Two unequal rooms joined by two doors

The hard box 0 < x < 6, 0 < y < 5 has a thin hard wall at x = 5, open for 1 < y < 2 and 3 < y < 4. Bound the lowest levels of the continuum −∇².

Bounds, including those on the lowest level's shift, are rounded outwards (lower ones down, upper ones up). Gaps, percentages and the shift come from the printed numbers.

Without the wall, the first levels are 61π²/900 = 0.6689 and 34π²/225 = 1.491. With the doors shut, the first is 2π²/25 = 0.78957. At energy E, the mode sin qy with q = mπ/5 has κ = √(q² − E), and with unit value at the wall and zero at both ends, its slope drops there by D = κ(coth 5κ + coth κ).

Weinstein's method lowers the levels by relaxing ψ = 0 on the wall to the single condition ∫gψ dy = 0. Take g = 2 on (0, 0.75), 9 on (0.75, 1), 12 on (2, 2.25), 7 on (2.25, 2.75), 12 on (2.75, 3), 9 on (4, 4.25) and 2 on (4.25, 5), so that G = ∫g sin qy dy = [2 + 7 cos(3q/4) − 9 cos(q) + 12 cos(2q) − 5 cos(9q/4) + 5 cos(11q/4) − 12 cos(3q) + 9 cos(4q) − 7 cos(17q/4) − 2 cos(5q)]/q. At E = 0.77:

m | κ | D | G | G²/D ≤
1 | 0.61255i | −6.881 | 12.3565 | −22.18
3 | 1.66825 | 3.460 | −1.657 | 0.80
5 | 3.017 | 6.048 | 9.240 | 14.12
7 | 4.3098 | 8.621 | −3.359 | 1.31
9 | 5.586 | 11.17 | −3.427 | 1.06
11 | 6.856 | 13.71 | 1.893 | 0.27
13 | 8.121 | 16.24 | −0.604 | 0.03
15 | 9.384 | 18.77 | 6.681 | 2.38
17 | 10.645 | 21.29 | −1.553 | 0.12
19 | 11.906 | 23.81 | −1.177 | 0.06

The modes that the table skips have G = 0. The later terms add at most 0.88, for a total of at most −1.15. A negative total means that the constraint removes the one level below E, so λ₁ ≥ 0.77. From above, let ψ solve −∇²ψ = Eψ in each room. Across the doors it is piecewise linear, with 0 at the ends and 1 at 1.5 and 1 at 3.5. Its transform is F = [−2 sin(q) + 4 sin(3q/2) − 2 sin(2q) − 2 sin(3q) + 4 sin(7q/2) − 2 sin(4q)]/q². At E = 0.778:

m | κ | D | F | F²D ≤
1 | 0.619044i | −12.471 | 0.8024 | −8.029
3 | 1.666 | 3.455 | 0.287 | 0.285
5 | 3.01523 | 6.0450 | −0.81057 | 3.972
7 | 4.3089 | 8.619 | 0.2029 | 0.355
9 | 5.586 | 11.17 | 0.395 | 1.743
11 | 6.855 | 13.710 | −0.26435 | 0.959
13 | 8.120 | 16.24 | −0.059 | 0.057
15 | 9.383 | 18.77 | 0.090 | 0.153
17 | 10.645 | 21.29 | −0.009 | 0.002
19 | 11.905 | 23.81 | −0.002 | 0.001

The modes that the table skips have F = 0. The later terms add at most 0.210, for a total of at most −0.292. This has the sign of ∫|∇ψ|² − Eψ², so λ₁ ≤ 0.778. With several functions of each kind the sums become matrices, whose negative eigenvalues count the levels. The first row below starts afresh, with a constant g on each piece of wall and a single hat function in each door, and later rows subdivide these, most finely near the wall's tips.

functions g, ψ | λ₁ | λ₂ | λ₃ | λ₄ | λ₁'s gap/shift | time
3, 2 | 0.766 to 0.778 | 1.872 to 1.923 | 1.922 to 1.957 | 2.92 to 3.09 | 72% | 0.1 s
10, 6 | 0.7710 to 0.7751 | 1.892 to 1.911 | 1.945 to 1.953 | 3.033 to 3.064 | 25% | 0.1 s
20, 14 | 0.7723 to 0.7735 | 1.898 to 1.904 | 1.948 to 1.950 | 3.045 to 3.053 | 7.2% | 0.2 s
44, 34 | 0.772845 to 0.772923 | 1.900 to 1.902 | 1.949 to 1.950 | 3.048 to 3.050 | 0.47% | 0.4 s

The shift of λ₁ from the shut room is 0.01664 to 0.01673, and the table divides by the first. That is 14% of what removing the wall would give, with 40% of it open.